Local energies of the plaquette Ising ladder in a transverse field

Each cell n ∈ ℤ has two spins ½, with Pauli matrices (Xₙ, Yₙ, Zₙ) and (X′ₙ, Y′ₙ, Z′ₙ), and

H = Σₙ [−ZₙZ′ₙZₙ₊₁Z′ₙ₊₁ − 0.5 (ZₙZₙ₊₁ + Z′ₙZ′ₙ₊₁) − Xₙ − X′ₙ].

Bound the ground-state energy per cell, e, by Barta's inequality with Jastrow functions.

Bounds are rounded outwards (lower ones down, upper ones and ⟨H⟩ up). Gaps come from the printed bounds.

No off-diagonal element in the z basis is positive. The ground state is then nonnegative, so for any ψ > 0, e is an average of the local energy Hψ/ψ per cell over configurations, and at least its minimum. A pattern lists the sites in the order 1, 1′, 2, … and repeats.

For ψ = 1 the local energy is −4 on ↑↑, −1 on ↑↑↑↓, −2 on ↑↑↓↓ and −8/3 on ↑↑↑↑↓↓, and a search of all patterns finds nothing lower than −4.

For ψ = Πₙ u^((1/2) (ZₙZₙ₊₁ + Z′ₙZ′ₙ₊₁)), lowering Zₙ multiplies ψ by u^(−Zₙ₋₁ − Zₙ₊₁); lowering Z′ₙ, by u^(−Z′ₙ₋₁ − Z′ₙ₊₁) (with the values before the move).

pattern | local energy | at u = 5/4
↑↑ | −2 − 2u⁻² | −3.2800
↑↑↑↓ | 1 − u⁻² − u² | −1.2025
↑↑↓↓ | −2u² | −3.1250
↑↑↑↑↑↓ | −2/3 − u⁻² − (1/3)u² | −1.8275
↑↑↑↑↓↓ | −2 − (2/3)u² | −3.0417

Each piece of the local energy depends on at most five consecutive spins, so a configuration is a path through overlapping words, and the lowest is a cycle. The table shows a few, including the lowest from a search of them all, the pattern ↑↑, so e ≥ −3.28.

A matrix-product state of bond dimension 32 gives e ≤ −2.388. Each row below optimizes one factor for every product of z components of its type and of even degree. Distances count places in the order above. The factors printed above were simplified, so a row of the same type can do better. A gap is the distance to −2.388 as a fraction of |e| ≈ 2.388.

products | factors | e ≥ | gap | some lowest patterns | ⟨H⟩ in ψ | time
pairs, distance ≤ 1 | 2 | −4 | 68% | ↑↑, ↓↑ | −1.99999 | 0.01 s
pairs, distance ≤ 2 | 4 | −3.237 | 36% | ↑↑, ↓↑, ↑↑↓↓ | −2.180 | 0.01 s
pairs, distance ≤ 3 | 6 | −3.237 | 36% | ↑↑, ↓↑, ↑↑↓↓ | −2.180 | 0.01 s
pairs, distance ≤ 4 | 8 | −3.155 | 32% | ↑↑, ↓↑, ↑↑↑↑↓↓ | −2.189 | 0.02 s
pairs, distance ≤ 5 | 10 | −3.155 | 32% | ↑↑, ↓↑, ↑↑↑↑↓↓ | −2.189 | 0.03 s
pairs, distance ≤ 6 | 12 | −3.139 | 31% | ↑↑, ↓↑, ↑↑↑↑↑↑↓↓ | not computed | 0.2 s
degree ≤ 4, distance ≤ 3 | 8 | −2.682 | 12% | ↑↑, ↓↑, ↑↑↓↑ | −2.314 | 0.03 s
degree ≤ 4, distance ≤ 4 | 16 | −2.539 | 6.3% | ↑↑, ↓↑, ↑↑↑↑↓↓ | −2.349 | 0.1 s

So local energies and that state give −2.539 ≤ e ≤ −2.388. The lower bound comes from the optimized factors of the row “degree ≤ 4, distance ≤ 4”, by a separate certificate that is not printed. For comparison, locally translation-invariant density matrices on seven spins give e ≥ −2.466 (0.3 s), a gap of 0.078, which is 1.9 times narrower than the 0.151 of local energies. Altogether, with those density matrices, −2.466 ≤ e ≤ −2.388.